IMS localization for one electron and a row of nuclei

(a) One electron has H = −∇² − Σ2Zᵢ/rᵢ in Rydberg units, with fixed charges Z = (2, 2, 1, 2) on a line at x = (0, 4, 8, 12). Enclose its lowest energy E₀, without the nuclei's repulsion.
(b) As in (a), with x = (0, 10, 20, 30).
(c) As in (a), with x = (0, 16, 32, 48).

Bounds are rounded outwards (lower ones down, upper ones up), and each ramp's cost is rounded up. Percentage gaps come from the rounded numbers as printed.

(a) Sharing the kinetic energy in proportion to the charges gives the united atom's energy. The united atom gives E₀ ≥ −(2 + 2 + 1 + 2)² = −49. To use the distances, write H = ΣJHJ − Σ|∇J|² for cut-offs J on overlapping slabs, with ΣJ² = 1. A cosine ramp of width w costs π²/(4w²) < 5/(2w²), and a slab pays for its narrower ramp. With the kinetic energy a slab's own nucleus gives at least −Z², and each other one at least −2Z over its distance from the slab.

With the ramps on [3/2, 3], [5, 13/2] and [9, 21/2], the slabs give
  around x = 0: −4 − 4 − 2/5 − 4/9 − 10/9 = −448/45 > −9.96
  around x = 4: −4 − 8/3 − 4/3 − 8/11 − 10/9 = −974/99 > −9.84
  around x = 8: −1 − 4/5 − 4 − 8/3 − 10/9 = −431/45 > −9.58
  around x = 12: −4 − 4/9 − 4/5 − 2 − 10/9 = −376/45 > −8.36
and E₀ is at least the least of these.

The 1s state of charge Z has ⟨1/r⟩ = 1/R − (1/R + Z)e^(−2ZR) about a point at distance R. The 1s state at x = 4 gives E₀ ≤ −4 − 1 + 9e^(−16) − 1/2 + 9e^(−16)/2 − 1/2 + 17e^(−32)/2 < −5.99.

So −9.96 ≤ E₀ ≤ −5.99, a gap of 66% of the upper bound's size.

(b) The united atom gives E₀ ≥ −(2 + 2 + 1 + 2)² = −49.

With the ramps on [4, 7], [12, 15] and [23, 26], the slabs give
  around x = 0: −4 − 4/3 − 2/13 − 4/23 − 5/18 = −31963/5382 > −5.94
  around x = 10: −4 − 1 − 2/5 − 4/15 − 5/18 = −107/18 > −5.95
  around x = 20: −1 − 1/3 − 2 − 1 − 5/18 = −83/18 > −4.62
  around x = 30: −4 − 4/23 − 4/13 − 2/3 − 5/18 = −29203/5382 > −5.43
and E₀ is at least the least of these.

The 1s state at x = 10 gives E₀ ≤ −4 − 2/5 + 42e^(−40)/5 − 1/5 + 21e^(−40)/5 − 1/5 + 41e^(−80)/5 < −4.79.

So −5.95 ≤ E₀ ≤ −4.79, a gap of 24% of the upper bound's size.

(c) The united atom gives E₀ ≥ −(2 + 2 + 1 + 2)² = −49.

With the ramps on [7, 11], [18, 22] and [37, 41], the slabs give
  around x = 0: −4 − 4/5 − 2/21 − 4/37 − 5/32 > −5.16
  around x = 16: −4 − 4/7 − 1/5 − 2/13 − 5/32 > −5.09
  around x = 32: −1 − 2/9 − 2 − 4/7 − 5/32 = −7963/2016 > −3.95
  around x = 48: −4 − 4/37 − 4/21 − 2/5 − 5/32 > −4.86
and E₀ is at least the least of these.

The 1s state at x = 16 gives E₀ ≤ −4 − 1/4 + 33e^(−64)/4 − 1/8 + 33e^(−64)/8 − 1/8 + 65e^(−128)/8 < −4.49.

So −5.16 ≤ E₀ ≤ −4.49, a gap of 15% of the upper bound's size.